A four-state model of the dipole moment μ_z of H₂SiF⁺, bounded by hand

H₂SiF⁺ is planar (yz), with Si–F in that order along the twofold axis z. It has Si–H = 1.47 Å, Si–F = 1.57 Å and ∠HSiF = 116°. Take the Coulomb Hamiltonian Ĥ of 8 electrons (16 more are frozen) in 8 orbitals: 2b₂² 2b₁² 7a₁² 3b₂² of Hartree–Fock (RHF) in cc-pVDZ, and the 4 virtual combinations closest to the STO-3G space. A is the dipole moment μ_z, Σqz over all charges q, about the centre of nuclear charge (in D).

Keep only the RHF determinant Φ and the normalized parts 3b₂² → 8a₁² of ĤΦ, 7a₁ → 8a₁ of AΦ and 7a₁ 3b₂ → 8a₁ 4b₂ of ĤΦ. In that order, rounding defines a finite model. With rows separated by semicolons, the energy above Φ's, in 0.01 Eh, is
H = [0, 7, 0, 9; 7, 102, −9, −17; 0, −9, 66, 4; 9, −17, 4, 157],
and A = −4.356 + 0.1B, with
B = [0, 0, 27, 0; 0, −18, 0, 0; 27, 0, 14, 18; 0, 0, 18, 5].
Enclose ⟨B⟩ in the lowest eigenvector ψ of H, whose eigenvalue is E₀. Bounds are rounded outwards.

The bounds on s² and 2sΔ, and the second proof's energy U, are rounded up before they are used. Widths and the percentage come from the printed numbers.

Without its first row and column, H has Gershgorin discs that start at 102 − 9 − 17 = 76, 66 − 9 − 4 = 53 and 157 − 17 − 4 = 136. By interlacing, its second eigenvalue is at least β = 53. The discs of B give −31 ≤ B ≤ 59. A trial vector with mean energy U and variance σ² is within an angle of ψ whose sine s obeys s² ≤ σ²/(σ² + (β − U)²). If B has mean b and variance Δ² in it, splitting ψ along and across it gives b − 2sΔ − s²(b + 31) ≤ ⟨B⟩ ≤ b + 2sΔ + s²(59 − b).

Φ itself has U = b = 0, σ² = 7² + 9² = 130 and Δ² = 27² = 729. So s² ≤ 130/(130 + 53²) ≈ 0.0443, 2sΔ ≤ 11.4, and ⟨B⟩ lies in [−13, 15].

First-order perturbation theory gives (1, −7/102, 0/66, −9/157), and 20 times that rounds to v = (20, −1, 0, −1). Then v·v = 402, Hv = (−16, 55, 5, 40) and Bv = (0, 18, 522, −5), so U = −415/402 ≈ −1.0323, σ² = 4906/402 − U² ≈ 11.138, b = −13/402 ≈ −0.032 and Δ² = 272833/402 − b² ≈ 678.7. So s² ≤ 11.138/(11.138 + 54.032²) ≈ 0.00381, 2sΔ ≤ 3.22, and ⟨B⟩ lies in [−3.4, 3.5].

Correcting each entry but the first by its residual over H_ii − U gives (20, −1 − 54/103, −5/67, −1 − 39/158), and 5 times that rounds to v = (100, −8, 0, −6). Then v·v = 10100, Hv = (−110, −14, 48, 94) and Bv = (0, 144, 2592, −30), so U = −11452/10100 ≈ −1.13386, σ² = 23436/10100 − U² ≈ 1.0348, b = −972/10100 ≈ −0.096 and Δ² = 6740100/10100 − b² ≈ 667.3. So s² ≤ 1.0348/(1.0348 + 54.134²) ≈ 0.000353, 2sΔ ≤ 0.971, and ⟨B⟩ lies in [−1.1, 0.9].

A second proof needs no gap. If H + λB − L is positive, its mean in ψ gives λ⟨B⟩ ≥ L − E₀ ≥ L − U, with U = −1.1338 from the last v. Each L is just under the lowest eigenvalue of H + λB, found numerically, at the best of 12 round λ of each sign. For λ = 0.02 and L = −1.1545 that matrix is [1.1545, 7, 0.54, 9; 7, 102.7945, −9, −17; 0.54, −9, 67.4345, 4.36; 9, −17, 4.36, 158.2545]. Eliminating from the last row up, exactly but shown rounded, leaves [0.64267, 7.9668, 0.29204; 7.9668, 100.96833, −8.53164; 0.29204, −8.53164, 67.31438], then [0.6414, 8.00381; 8.00381, 99.887], and finally 0.6414 − 8.00381²/99.887 ≈ 6×10⁻⁵. All pivots are positive, so ⟨B⟩ ≥ (−1.1545 + 1.1338)/0.02 = −1.035.

For λ = −0.02 and L = −1.1372 that matrix is [1.1372, 7, −0.54, 9; 7, 103.4972, −9, −17; −0.54, −9, 66.8572, 3.64; 9, −17, 3.64, 158.0372]. Eliminating from the last row up, exactly but shown rounded, leaves [0.62466, 7.96813, −0.74729; 7.96813, 101.66852, −8.60845; −0.74729, −8.60845, 66.77336], then [0.6163, 7.87179; 7.87179, 100.55871], and finally 0.6163 − 7.87179²/100.55871 ≈ 9×10⁻⁵. All pivots are positive, so ⟨B⟩ ≤ (−1.1372 + 1.1338)/(−0.02) = 0.17.

The second proof's interval is 1.7 times narrower than the first proof's best. Together they put ⟨B⟩ in [−1.035, 0.17], and this model's ⟨A⟩ in [−4.4595, −4.339] D. Diagonalization (uncertified) gives E₀ = −1.1418, a second eigenvalue of 63.9 against β = 53, and ⟨B⟩ = −0.434, of whose size the width is 278%. With all ¹A₁ states of these orbitals, ⟨A⟩ would be −4.17; the bounds cover neither the truncation nor the rounding.